Raising a lower bound with T1 and T2 operators, a few at a time: 4 electrons in 5 orbitals of methyl hypochlorite with its C–H4, C–H5 and C–H6 bonds stretched to 2.20 Å

Methyl hypochlorite (CH₃ClO, SMILES COCl), with its C–H4, C–H5 and C–H6 bonds stretched from 1.09 to 2.20 Å. We keep 4 electrons in 5 localized RHF/6-31G* orbitals, and freeze the other 30. Filled in the mean field: 1 = σ(C–H5), 2 = σ(H4–C–H6). Empty: 3 = s(C) − s(H4) − s(H5) − s(H6), 4 = σ*(C–H5), 5 = σ*(H4–C–H6).

Let a_p and b_p remove an up and a down electron from orbital p, and E_pq = a_p†a_q + b_p†b_q. Then H = Σ h_pq E_pq + ½ Σ (pq|rs) (E_pq E_rs − δ_qr E_ps) is defined by these rounded integrals, with h_pq = h_qp and (pq|rs) = (qp|rs) = (rs|pq). Any others are set to zero. That can drop small repulsion integrals. With that and the rounding, this H is only a model of the active space. Energies are in millihartree.
h11 = −1164, h22 = −1140, h33 = −1034, h44 = −1050, h55 = −1041, h13 = 11, h14 = −102, h25 = 105, h34 = −7
(11|11) = 348, (11|22) = 244, (11|33) = 274, (11|44) = 369, (11|55) = 298, (22|22) = 335, (22|33) = 311, (22|44) = 272, (22|55) = 337, (33|33) = 323, (33|44) = 289, (33|55) = 307, (44|44) = 458, (44|55) = 388, (55|55) = 457
(12|12) = 33, (13|13) = 70, (14|14) = 121, (15|15) = 18, (23|23) = 107, (24|24) = 14, (25|25) = 94, (34|34) = 60, (35|35) = 71, (45|45) = 21
(11|13) = −57, (11|14) = −3, (11|25) = −47, (11|34) = 46, (22|13) = 50, (22|14) = 47, (22|25) = 3, (22|34) = −46, (33|13) = 21, (33|14) = 5, (33|25) = 19, (33|34) = −19, (44|13) = −53, (44|14) = 67, (44|25) = −97, (44|34) = 28, (55|13) = 19, (55|14) = 107, (55|25) = −92, (55|34) = −32
(12|15) = 14, (12|23) = 55, (12|24) = −11, (12|35) = 43, (12|45) = −18, (13|14) = 38, (13|25) = 36, (13|34) = −50, (14|25) = −53, (14|34) = −48, (15|23) = 34, (15|24) = −15, (15|35) = 26, (15|45) = 3, (23|24) = −30, (23|35) = 74, (23|45) = −23, (24|35) = −22, (24|45) = −2, (25|34) = −17, (35|45) = −17

E₀ is the lowest energy of this finite-basis H for N↑ = 2 up and N↓ = 2 down electrons. Write u_p = a_p†a_p and d_p = b_p†b_p for the occupations. ⟨H⟩ is linear in the moments, the expectation values of normal-ordered products, which make up the reduced density matrices (RDMs). As H is real, we can take the state to be real, so that a product and its adjoint have the same moment. We also average every state over exchanging up and down, so that ⟨d1⟩ = ⟨u1⟩ and so on. Minimizing ⟨H⟩ over all values of the moments that meet a chosen set of necessary conditions is a semidefinite program, and gives a lower bound (the variational 2-RDM method, or bootstrap).

The N-representability conditions that we impose are:
- Sum rules: ⟨(N↑ − 2)X⟩ = ⟨(N↓ − 2)X⟩ = 0, where X is 1, a_p†a_q or b_p†b_q.
- The square O†O has ⟨O†O⟩ ≥ 0 for every real combination O of the operators in a chosen basis, so that their moment matrix ⟨A†B⟩ is positive semidefinite. It has a block for each way of changing N↑ and N↓, up to exchanging them: a†a (with b†b and 1), a†b, aa, ba, a†a†, a†b†, a and a†. Complete blocks give the P (pair), Q (hole pair) and G (particle–hole) conditions.

For a cubic operator O, the three-body terms cancel in the anticommutator {O†, O} = O†O + OO†, which we take as its square. So ⟨{O†, O}⟩ ≥ 0 is one more condition on the same moments (Erdahl). Cubic operators in the basis get blocks of their own, with entries ⟨{A†, B}⟩. The blocks are a†aa (with b†ba) and b†aa, which if complete give the T2 condition, and aaa and baa, which give T1. As in the T2′ condition, block a†aa can also take linear operators L′ and L″, through ⟨(O + L′)†(O + L′) + (O + L″)(O + L″)†⟩ ≥ 0. We still write this as ⟨{O†, O}⟩, counting L′ and L″ among O's terms and marking them, as in a1′ and a1″.

This H is small enough to diagonalize, so we do that first. To make a trial state, we take the main kets of the exact lowest state, and optimize and round their amplitudes. This trial state, which we don't normalize, gives an upper bound. In its kets, pq creates the singlet pair a_p†b_q† + a_q†b_p†, and pp creates a_p†b_p†.
ψ = 500|11 22⟩ − 203|11 33⟩ − 112|22 44⟩ − 101|22 33⟩ − 86|22 34⟩ + 69|33 44⟩ + 61|11 34⟩ + 59|12 35⟩ − 48|11 55⟩ + 38|33 55⟩ − 33|25 44⟩ + 32|14 25⟩ + 31|13 44⟩ + 29|25 33⟩ − 28|14 33⟩ − 25|13 55⟩ + 23|11 25⟩ + 21|14 55⟩ + 21|23 45⟩ − 13|13 25⟩ − 10|13 22⟩ − 7|22 55⟩ + 7|34 55⟩ + 6|25 34⟩ − 6|44 55⟩ − 5|12 45⟩
Its energy is U ≈ −3160.545, and its correlation energy, counted from its first ket, is 146. The orbitals hold 1.67, 1.59, 0.44, 0.19 and 0.11 electrons. By the gap we mean U minus the lower bound, and by a gain or loss a rise or fall of the lower bound. We also use E₀ to judge our progress and decide when to stop.

We start with every linear and quadratic operator in the basis. The bound is then −3167.58.

At each step we look for single operators or small groups that would rule out the current minimizer, and shortlist them, mainly by cheap estimates that use ψ. We try each candidate by solving again, and keep the one that raises the bound most per operator. Those that we show or work through are picked afterwards: the winner, and a sample that favours large gains and violations. Choices are made before rounding, and ties or very near ties are broken arbitrarily. Gains, losses and computed bounds follow from the rounded gaps, so a very small gain or loss shows as zero. Moments, matrix entries, weights and other diagnostics are each rounded from unrounded values, so they can disagree in the last digits, or show as zero when small. Numbers are computed in floating point unless they are called proved. Proved bounds are rounded outwards, and the windows between them come from the printed numbers, as do percentages. By the minimizer we mean the optimal moments, taken near their analytic centre if they aren't unique.

Step 1. The gap is 7.03. We try 24 candidates, and show 5.
The off-diagonal moments that lower the minimizer's energy most, relative to ψ, are ⟨a1†b2†b5a4⟩ = 0.078 (0.048 in ψ; coefficient −212 in ⟨H⟩, counting every term with this moment), ⟨a1†b1†b4a4⟩ = −0.207 (−0.188 in ψ; coefficient 242 in ⟨H⟩) and ⟨a2†b2†b5a5⟩ = −0.096 (−0.073 in ψ; coefficient 188 in ⟨H⟩).
Gains from some candidates: b1†a3a2, b1†a4a2, b2†a4a1, b3†a2a1 and b4†a2a1 → 0.18; b1†a3a2, b2†a4a1 and b3†a2a1 → 0.00; b2†a4a2, b3†a4a3 and b4†a4a3 → 0.02; b3a2a1, b3a4a2 and b3a5a4 → 0.02; b1a3a1, b1a4a1, b2a3a2, b3a4a3 and b4a4a3 → 0.07.
A larger group can help where its members can't. So when progress is slow, we may also add many of a block's operators at once, and repeatedly drop those that the certificate needs least. Of the groups along the way that are small enough for one step (never over 14) and keep over 15% of the gain that the pruning starts with, we take the one that gains most per operator. Blocks that are hardly violated or lack fewer than four operators are left out. A dash means that the operators added gain too little to be worth pruning, or that pruning left no such group. In block a†aa the pruning starts from only 64 of the missing operators.
block | lowest eigenvalue if complete | missing operators | gain from all | group left by pruning | its gain | per operator
a†aa | −0.062 | 185 | 6.74 | u2a1, u3a1, d1a1, d1a3, b1†b3a3, b1†b4a3, b1†b3a4, b1†b4a4, d2a1, d2a3, b2†b5a3, b3†b2a2, a1′, a3′ | 0.22 | 0.016
b†aa | −0.037 | 50 | 5.01 | b1†a2a1, b1†a3a2, b1†a4a2, b2†a3a1, b2†a4a1, b2†a5a2, b3†a2a1, b3†a3a2, b3†a5a3, b4†a2a1, b4†a3a2, b4†a5a3, b5†a3a1 | 1.39 | 0.11
baa | −0.035 | 50 | 5.04 | b1a4a1, b3a4a1, b4a4a1, b2a3a2, b2a4a2, b5a4a2, b1a4a3, b3a4a3, b4a4a3, b2a5a4, b5a5a4 | 0.85 | 0.077
We keep b1†a2a1, b1†a3a2, b1†a4a2, b2†a3a1, b2†a4a1, b2†a5a2, b3†a2a1, b3†a3a2, b3†a5a3, b4†a2a1, b4†a3a2, b4†a5a3 and b5†a3a1.

The dual solution is a certificate: it writes ⟨H⟩ as the bound plus nonnegative terms, such as weighted squares. A term's slack is its value in ψ, so the slacks add up to the gap and show where the bound, or ψ, falls short. In a tight certificate, an operator's square can therefore have a large weight only if the operator nearly annihilates ψ. A certificate's split into squares isn't unique, so squares that we quote in different places can come from different splits. If a square averages to −v at the minimizer, forcing it up to zero should raise the bound by about kv²/2, where k is its stiffness. A new operator often gains more than that, since it allows other squares too. One extra solve gives the stiffness of every square: 1/k = gᵀ(∇²Φ)⁻¹g, where g is the gradient of that average with respect to the independent moments, and Φ = −μ Σ log det is the interior-point solver's barrier, summed over the blocks and scalar inequalities, at the central path's point with μ = gap/200.

Step 2. The gap is 5.64. We try 19 candidates, and show 7.
Terms with most slack, taking at most one from each block: the square of a1†a4 + b1†b4 − 0.69 a2†a5 + 1.96 + … with weight 81 has 1.4; the square of b1†a3a2 − 0.5 b1†a2a1 − 0.44 b3†a3a2 + 0.38 b4†a5a3 + … with weight 40 has 0.5; the square of a5a1 + 0.96 a3a2 − 0.76 a4a2 + 0.6 a5a3 + … with weight 35 has 0.37.
The minimizer has ⟨u3d3⟩ = 0.175 (0.160 in ψ) and ⟨u3⟩ = 0.209 (0.219 in ψ). For A = b3†a5a3, B = b4†a5a4, C = b3†a3a2 and D = b4†a2a1,
⟨{A†, A}⟩ = ⟨u3⟩ + ⟨u3u5⟩ − ⟨u3d3⟩ − ⟨u3d5⟩ = 0.01799
⟨{A†, B}⟩ = −⟨a3†b4†b3a4⟩ = −0.01886, ⟨{B†, B}⟩ = ⟨u4⟩ + ⟨u4u5⟩ − ⟨u4d4⟩ − ⟨u4d5⟩ = 0.03058
⟨{A†, C}⟩ = −⟨u3a2†a5⟩ + ⟨d3a2†a5⟩ = −0.01255, ⟨{B†, C}⟩ = 0, ⟨{C†, C}⟩ = ⟨u3⟩ + ⟨u2u3⟩ − ⟨u2d3⟩ − ⟨u3d3⟩ = 0.0381
⟨{A†, D}⟩ = 0, ⟨{B†, D}⟩ = ⟨a1†a2†a5a4⟩ = 0.0596, ⟨{C†, D}⟩ = ⟨a1†b3†b4a3⟩ = 0.0070, ⟨{D†, D}⟩ = ⟨u4⟩ + ⟨u1u2⟩ − ⟨u1d4⟩ − ⟨u2d4⟩ = 0.710
So O = A + 0.74B + 0.34C − 0.07D has ⟨{O†, O}⟩ = −0.00034, against 0.015 in ψ.
Adding b4†a5a4 would give the enlarged matrix the lowest eigenvalue −0.0020, whose eigenvector's square has stiffness 1700, which suggests a gain of less than 0.01. It gains 0.01.
Other candidates:
add | lowest eigenvector of the enlarged matrix | eigenvalue −v | eigenvector's square in ψ | k | kv²/2 | gain
b1†a5a1 | 0.6 b1†a5a1 + 0.5 b1†a2a1 + 0.4 b1†a3a2 + 0.3 b3†a3a2 + … | −0.0087 | 0.0052 | 2700 | 0.10 | 0.16
b1†a5a3 | 0.7 b3†a3a2 − 0.4 b1†a3a2 + 0.4 b1†a2a1 + 0.1 b1†a5a3 + … | −0.0055 | 0.0088 | 12000 | 0.18 | 0.26
b1†a5a3, b4†a5a1 | 0.6 b1†a2a1 − 0.5 b1†a3a2 + 0.5 b3†a3a2 − 0.3 b4†a5a1 + … | −0.0093 | 0.0058 | 8500 | 0.37 | 0.61
b3†a4a2 | 0.5 b3†a3a2 + 0.4 b2†a4a1 + 0.4 b1†a2a1 − 0.1 b3†a4a2 + … | −0.0020 | 0.0077 | 12000 | 0.02 | 0.06
b4†a4a2 | 0.5 b4†a4a2 + 0.5 b1†a3a2 + 0.4 b2†a4a1 + 0.4 b3†a3a2 + … | −0.0072 | 0.0056 | 3000 | 0.08 | 0.11
b5†a4a3 | 0.5 b2†a3a1 − 0.5 b3†a3a2 + 0.4 b5†a4a3 − 0.3 b3†a5a3 + … | −0.0039 | 0.014 | 4100 | 0.03 | 0.06
We keep b1†a5a3 and b4†a5a1.

Step 3. The gap is 5.03. We try 16 candidates, and show 8.
Off the diagonal, the energy is lowered most by ⟨a2†b2†b5a5⟩ = −0.096 (−0.073 in ψ; coefficient 188 in ⟨H⟩), ⟨a1†b2†b5a4⟩ = 0.067 (0.048 in ψ; coefficient −212 in ⟨H⟩), ⟨a1†a2†a5a4⟩ = 0.059 (0.043 in ψ; coefficient −152 in ⟨H⟩) and ⟨a1†b1†b4a4⟩ = −0.197 (−0.188 in ψ; coefficient 242 in ⟨H⟩).
add | eigenvector | −v | in ψ | k | kv²/2 | gain
b1†a5a1 | 0.6 b1†a5a1 + 0.4 b1†a2a1 + 0.4 b1†a3a2 + 0.4 b3†a3a2 + … | −0.0092 | 0.0046 | 3900 | 0.17 | 0.28
b3†a5a1 | 0.7 b2†a4a1 + 0.4 b2†a3a1 + 0.4 b1†a2a1 − 0.3 b3†a5a1 + … | −0.0013 | 0.0041 | 7700 | 0.01 | 0.01
b3†a4a2 | 0.7 b3†a3a2 + 0.3 b2†a4a1 + 0.3 b1†a2a1 − 0.2 b3†a4a2 + … | −0.0030 | 0.0058 | 7700 | 0.03 | 0.07
b3†a5a4 | 0.6 b2†a3a1 + 0.6 b2†a4a1 + 0.2 b3†a5a3 + 0.2 b3†a5a4 + … | −0.0027 | 0.0020 | 28000 | 0.10 | 0.21
b4†a4a2 | 0.5 b3†a3a2 + 0.5 b4†a4a2 + 0.4 b1†a3a2 + 0.4 b2†a4a1 + … | −0.0071 | 0.0055 | 2400 | 0.06 | 0.09
b4†a5a4 | 0.5 b4†a5a4 + 0.5 b2†a5a2 + 0.4 b3†a5a3 + 0.3 b3†a3a2 + … | −0.0047 | 0.0061 | 1300 | 0.01 | 0.05
b5†a5a2 | 0.6 b5†a5a2 − 0.6 b2†a5a2 + 0.5 b1†a2a1 + 0.2 b1†a3a2 + … | −0.0038 | 0.0031 | 4800 | 0.03 | 0.06
b5†a4a3 | 0.5 b3†a5a3 + 0.4 b3†a3a2 − 0.4 b5†a4a3 + 0.3 b2†a4a1 + … | −0.0026 | 0.014 | 2400 | 0.01 | 0.02
We keep b1†a5a1, which takes two electrons from σ(C–H5) and σ*(H4–C–H6) and puts one into σ(C–H5).

Step 4. The gap is 4.75. We try 16 candidates, and show 7.
Slack in each block or other part of the certificate, leaving out any that rounds to zero: a†a 2.24, a†b 0.26, aa 0.29, ba 0.82, a†b† 0.31, b†aa 0.83.
The minimizer has ⟨u3d3⟩ = 0.173 (0.160 in ψ) and ⟨u3⟩ = 0.212 (0.219 in ψ). For A = b3†a5a3, B = b1†a5a1, C = b2†a5a2 and D = b4†a5a4,
⟨{A†, A}⟩ = ⟨u3⟩ + ⟨u3u5⟩ − ⟨u3d3⟩ − ⟨u3d5⟩ = 0.0226
⟨{A†, B}⟩ = −⟨a1†b3†b1a3⟩ = −0.0119, ⟨{B†, B}⟩ = ⟨u1⟩ + ⟨u1u5⟩ − ⟨u1d1⟩ − ⟨u1d5⟩ = 0.0383
⟨{A†, C}⟩ = −⟨a2†b3†b2a3⟩ = −0.0006, ⟨{B†, C}⟩ = −⟨a1†b2†b1a2⟩ = −0.0186, ⟨{C†, C}⟩ = ⟨u2⟩ + ⟨u2u5⟩ − ⟨u2d2⟩ − ⟨u2d5⟩ = 0.0165
⟨{A†, D}⟩ = −⟨a3†b4†b3a4⟩ = −0.0199, ⟨{B†, D}⟩ = −⟨a1†b4†b1a4⟩ = −0.0114, ⟨{C†, D}⟩ = −⟨a2†b4†b2a4⟩ = 0.0041, ⟨{D†, D}⟩ = ⟨u4⟩ + ⟨u4u5⟩ − ⟨u4d4⟩ − ⟨u4d5⟩ = 0.0339
So O = A + 0.8B + 0.7C + 0.7D has ⟨{O†, O}⟩ = −0.0055, against 0.0031 in ψ.
Adding b4†a5a4 would give eigenvalue −0.0037 and stiffness 2400, so we expect 0.02. It gains 0.11.
Other candidates:
add | eigenvector | −v | in ψ | k | kv²/2 | gain
b2†a4a3 | 0.7 b3†a3a2 + 0.3 b1†a2a1 + 0.3 b4†a3a2 − 0.07 b2†a4a3 + … | −0.0018 | 0.0055 | 12000 | 0.02 | 0.09
b3†a4a2 | 0.7 b3†a3a2 − 0.4 b1†a3a2 + 0.2 b1†a2a1 − 0.2 b3†a4a2 + … | −0.0019 | 0.0041 | 17000 | 0.03 | 0.08
b3†a5a4 | 0.6 b2†a3a1 + 0.5 b2†a4a1 − 0.3 b3†a3a2 + 0.2 b3†a5a4 + … | −0.0034 | 0.0014 | 64000 | 0.37 | 0.42
b4†a4a2 | 0.5 b3†a3a2 + 0.5 b4†a4a2 + 0.3 b2†a4a1 + 0.3 b2†a5a2 + … | −0.0036 | 0.0045 | 2600 | 0.02 | 0.03
b5†a5a2 | 0.6 b5†a5a2 + 0.5 b1†a2a1 − 0.5 b2†a5a2 − 0.2 b2†a3a1 + … | −0.0038 | 0.0027 | 5900 | 0.04 | 0.10
b5†a4a3 | 0.6 b3†a5a3 + 0.5 b1†a5a1 − 0.3 b5†a4a3 + 0.3 b3†a3a2 + … | −0.0033 | 0.0064 | 6800 | 0.04 | 0.10
We keep b3†a5a4.

Step 5. The gap is 4.33. We try 15 candidates, and show 5.
Gains from some candidates: b2†a4a3, b3†a5a1 and b5†a4a1 → 0.37; b2†a4a3, b3†a5a1, b5†a4a1 and b5†a4a3 → 0.61; b3†a4a2 → 0.12; b4†a4a2 → 0.05; b4†a5a4 → 0.04.
We again add many operators at once and prune them. In block a†aa the pruning starts from only 64 of the missing operators.
block | lowest eigenvalue if complete | missing operators | gain from all | group left by pruning | its gain | per operator
a†aa | −0.026 | 185 | 4.04 | – | – | –
b†aa | −0.020 | 33 | 2.31 | b1†a3a1, b1†a5a2, b2†a2a1, b2†a5a1, b2†a3a2, b2†a4a3, b2†a5a4, b3†a3a1, b3†a4a1, b3†a5a1, b3†a5a2, b3†a4a3, b5†a2a1, b5†a4a1 | 1.17 | 0.084
baa | −0.013 | 50 | 2.41 | b2a4a1, b1a5a1, b3a5a1, b3a3a2, b1a4a2, b3a4a2, b2a5a2, b5a5a2, b2a4a3, b5a4a3, b1a5a3, b3a5a3, b4a5a3, b3a5a4 | 0.66 | 0.047
We keep b2†a4a3, b3†a5a1, b5†a4a1 and b5†a4a3.

Step 6. The gap is 3.72. We try 12 candidates, and show 6.
The minimizer has ⟨u1d2⟩ = 0.695 (0.687 in ψ) and ⟨a1†b4†b1a4⟩ = 0.0128 (0.0095 in ψ; coefficient 242 in ⟨H⟩). For A = b1†a2a1, B = b4†a4a2 and C = b3†a3a2,
⟨{A†, A}⟩ = ⟨u1⟩ + ⟨u1u2⟩ − ⟨u1d1⟩ − ⟨u1d2⟩ = 0.0162
⟨{A†, B}⟩ = ⟨a1†b4†b1a4⟩ = 0.0128, ⟨{B†, B}⟩ = ⟨u4⟩ + ⟨u2u4⟩ − ⟨u2d4⟩ − ⟨u4d4⟩ = 0.034
⟨{A†, C}⟩ = ⟨a1†b3†b1a3⟩ = 0.0120, ⟨{B†, C}⟩ = −⟨a3†b4†b3a4⟩ = −0.0266, ⟨{C†, C}⟩ = ⟨u3⟩ + ⟨u2u3⟩ − ⟨u2d3⟩ − ⟨u3d3⟩ = 0.050
So O = A − 0.8B − 0.7C has ⟨{O†, O}⟩ = −0.0046, against 0.010 in ψ.
Adding b4†a4a2 would give eigenvalue −0.0077 and stiffness 2100, so we expect 0.06. It gains 0.09.
Other candidates:
add | eigenvector | −v | in ψ | k | kv²/2 | gain
b1†a3a1, b3†a3a1, b4†a4a1 | 0.7 b3†a3a1 + 0.6 b4†a4a1 + 0.5 b1†a3a1 | −0.0016 | 0.015 | 1200 | <0.01 | 0.00
b1†a5a4 | 0.5 b1†a2a1 − 0.5 b5†a4a1 + 0.3 b3†a5a1 − 0.1 b1†a5a4 + … | −0.0028 | 0.0036 | 25000 | 0.10 | 0.15
b3†a4a2 | 0.5 b1†a2a1 + 0.4 b1†a3a2 + 0.3 b3†a5a3 + 0.2 b3†a4a2 + … | −0.0016 | 0.0042 | 16000 | 0.02 | 0.05
b4†a5a4 | 0.6 b3†a5a3 + 0.6 b4†a5a4 − 0.4 b2†a5a2 + 0.2 b3†a5a1 + … | −0.010 | 0.0033 | 1700 | 0.09 | 0.15
b5†a5a2 | 0.7 b5†a5a2 − 0.5 b3†a5a3 + 0.3 b4†a5a3 − 0.2 b1†a5a1 + … | −0.0031 | 0.0019 | 11000 | 0.05 | 0.11
We keep b1†a5a4, which takes two electrons from σ*(C–H5) and σ*(H4–C–H6) and puts one into σ(C–H5).

Step 7. The gap is 3.57. We try 12 candidates, and show 5.
The minimizer has ⟨u3⟩ = 0.210 (0.219 in ψ) and ⟨u3d3⟩ = 0.167 (0.160 in ψ). For A = b3†a5a3, B = b4†a5a4 and C = b1†a5a1,
⟨{A†, A}⟩ = ⟨u3⟩ + ⟨u3u5⟩ − ⟨u3d3⟩ − ⟨u3d5⟩ = 0.0244
⟨{A†, B}⟩ = −⟨a3†b4†b3a4⟩ = −0.0272, ⟨{B†, B}⟩ = ⟨u4⟩ + ⟨u4u5⟩ − ⟨u4d4⟩ − ⟨u4d5⟩ = 0.036
⟨{A†, C}⟩ = −⟨a1†b3†b1a3⟩ = −0.0113, ⟨{B†, C}⟩ = −⟨a1†b4†b1a4⟩ = −0.012, ⟨{C†, C}⟩ = ⟨u1⟩ + ⟨u1u5⟩ − ⟨u1d1⟩ − ⟨u1d5⟩ = 0.041
So O = A + 0.8B + 0.5C has ⟨{O†, O}⟩ = −0.0067, against 0.0077 in ψ.
Adding b4†a5a4 would give eigenvalue −0.011 and stiffness 1800, so we expect 0.11. It gains 0.18.
Other candidates:
add | eigenvector | −v | in ψ | k | kv²/2 | gain
b2†a5a3, b3†a3a1, b4†a4a1 | 0.8 b3†a3a1 + 0.6 b4†a4a1 + 0.09 b2†a5a3 | −0.0025 | 0.0079 | 1400 | <0.01 | 0.00
b3†a4a2 | 0.4 b2†a5a2 + 0.4 b3†a5a3 + 0.3 b5†a4a1 + 0.2 b3†a4a2 + … | −0.00073 | 0.0040 | 14000 | <0.01 | 0.01
b4†a4a2 | 0.6 b4†a4a2 + 0.5 b3†a3a2 + 0.3 b1†a3a2 − 0.2 b5†a3a1 + … | −0.0082 | 0.0028 | 2000 | 0.07 | 0.09
b5†a5a2 | 0.8 b5†a5a2 − 0.3 b3†a5a3 + 0.2 b4†a5a3 − 0.2 b5†a4a1 + … | −0.0023 | 0.0021 | 13000 | 0.03 | 0.08
We keep b4†a5a4, which takes two electrons from σ*(C–H5) and σ*(H4–C–H6) and puts one into σ*(C–H5).

Step 8. The gap is 3.39. We try 12 candidates, and show 3.
Terms with most slack: the square of a1†a4 + b1†b4 − 0.86 a2†a5 + 2.07 + … with weight 61 has 1.0; the square of a2†b3† + a3†b2† + 0.78 a1†b2† + 0.78 a2†b1† + … with weight 29 has 0.28; the square of b4a3 + b3a4 − 0.74 b4a1 − 0.74 b1a4 + … with weight 50 has 0.28.
add | eigenvector | −v | in ψ | k | kv²/2 | gain
b3†a4a2 | 0.8 b2†a5a2 + 0.3 b3†a4a2 − 0.2 b3†a5a1 − 0.2 b4†a5a1 + … | −0.0018 | 0.0039 | 10000 | 0.02 | 0.03
b4†a4a2 | 0.5 b2†a4a1 + 0.4 b1†a3a2 − 0.4 b5†a4a1 + 0.3 b4†a4a2 + … | −0.0014 | 0.0038 | 19000 | 0.02 | 0.04
b5†a5a2 | 0.7 b5†a5a2 − 0.3 b1†a2a1 + 0.3 b4†a5a3 + 0.2 b5†a3a1 + … | −0.0027 | 0.0018 | 5400 | 0.02 | 0.06
We keep b5†a5a2, which takes two electrons from σ(H4–C–H6) and σ*(H4–C–H6) and puts one into σ*(H4–C–H6). To see why b5†a5a2 and b1†a5a3 go together, note that (b5†a5a2)†|12 35⟩ = (b1†a5a3)†|11 22⟩. These kets have amplitudes 59 and 500 in ψ, so they cancel in the adjoint of b5†a5a2 − 0.12 b1†a5a3. Its square averages to 0.011 in ψ, against 0.021 for b5†a5a2 alone. The new certificate has b5†a5a2 in the square of b5†a5a2 − 0.53 b5†a4a1 − 0.36 b3†a5a3 + 0.2 b5†a3a1 − 0.19 b1†a5a3 + …, with weight 36, and its cross terms with b5†a5a2 supply 15 of the coefficient 36 of ⟨a1†a3†a5a2⟩ in ⟨H⟩.

Step 9. The gap is 3.33. We try 11 candidates.
Slack by part: a†a 1.41, a†b 0.05, aa 0.01, ba 0.81, a†b† 0.34, b†aa 0.71.
As a check, we then solve for each operator not yet in block b†aa, with these gains: b1†a3a1 → 0.00; b1†a4a1 → 0.00; b1†a5a2 → 0.00; b1†a4a3 → 0.00; b2†a2a1 → 0.00; b2†a5a1 → 0.00; b2†a3a2 → 0.00; b2†a4a2 → 0.00; b2†a5a3 → 0.00; b2†a5a4 → 0.00; b3†a3a1 → 0.00; b3†a4a1 → 0.00; b3†a4a2 → 0.08; b3†a5a2 → 0.00; b3†a4a3 → 0.00; b4†a3a1 → 0.00; b4†a4a1 → 0.00; b4†a4a2 → 0.03; b4†a5a2 → 0.00; b4†a4a3 → 0.00; b5†a2a1 → 0.00; b5†a5a1 → 0.00; b5†a3a2 → 0.00; b5†a4a2 → 0.00; b5†a5a3 → 0.00; b5†a5a4 → 0.00.
The best of these is also the best of our candidates. We keep b3†a4a2. Note that (b3†a4a2)†|11 33⟩ = −(b2†a4a3)†|11 22⟩. These kets have amplitudes −203 and 500 in ψ, so they cancel in the adjoint of b3†a4a2 − 0.41 b2†a4a3. Its square averages to 0.052 in ψ, against 0.17 for b3†a4a2 alone.

At step 8 we also tried adding many operators at once and pruning them, but got no better small group. With 25 operators added, the bound is −3163.80 and the gap is 3.25. We stop here to keep the program small.

To judge what completing one block would gain, we can add up kv²/2 over the negative eigenvectors that it would have at the last minimizer:
block | lowest eigenvalue | Σ kv²/2 | gain
a†aa | −0.021 | 5.2 | 2.98
b†aa | −0.015 | 0.42 | 1.23
aaa | 0 | 0 | 0.00
baa | −0.012 | 1.1 | 1.62
Completing every cubic block would leave a gap of 0.190.

To see which of the first 8 choices still matter, we take each out of the final basis in turn:
operators | gain when added | loss if removed now
b1†a2a1, b1†a3a2, b1†a4a2, b2†a3a1, b2†a4a1, b2†a5a2, b3†a2a1, b3†a3a2, b3†a5a3, b4†a2a1, b4†a3a2, b4†a5a3, b5†a3a1 | 1.39 | 3.69
b1†a5a3, b4†a5a1 | 0.61 | 0.34
b1†a5a1 | 0.28 | 0.67
b3†a5a4 | 0.42 | 0.36
b2†a4a3, b3†a5a1, b5†a4a1, b5†a4a3 | 0.61 | 0.71
b1†a5a4 | 0.15 | 0.21
b4†a5a4 | 0.18 | 0.18
b5†a5a2 | 0.06 | 0.11

Call an orbital full if it holds over 1.5 electrons in ψ, empty if under 0.5, and otherwise half-full. This is what the bound loses when a whole class of operators is taken out of the basis, leaving aside the constant and any linear operators:
takes electrons from | puts them into | operators | loss
full, full | full | 1 | 0.83
empty, full | full | 6 | 3.23
empty, empty | full | 3 | 0.93
full, full | empty | 2 | 1.68
empty, full | empty | 8 | 2.70
empty, empty | empty | 5 | 1.77

The sum-of-squares certificate for the conditions that we chose, rounded to rational numbers and verified in exact arithmetic, proves E₀ ≥ −3163.80. These are some of its main squares:
weight | operator | slack
78 | b1†b4 + 0.93 a1†a4 − 0.6 d1 + 1.85 + … | 0.84
103 | b1†a3a2 − 0.38 b2†a4a1 − 0.35 b4†a3a2 − 0.35 b3†a3a2 + … | 0.14
60 | b2†a3a1 − 0.73 b3†a3a2 + 0.7 b2†a4a1 − 0.55 b1†a2a1 + … | 0.15
47 | b2†a5a2 − 0.32 b3†a5a1 − 0.31 b1†a2a1 + 0.3 b5†a4a1 + … | 0.13
39 | b5†a5a2 − 0.68 b5†a4a1 − 0.46 b3†a5a3 + 0.26 b4†a5a3 + … | 0.10
13 | b5†a4a1 − 0.88 b3†a5a3 − 0.75 b3†a5a1 + 0.61 b3†a3a2 + … | 0.15

With the trial state, we have proved −3163.80 ≤ E₀ ≤ −3160.54, a window of 3.26, or 2.2% of ψ's correlation energy. Our earlier diagonalization gave E₀ ≈ −3160.64, so the lower bound is off by 3.16 and the upper by 0.10.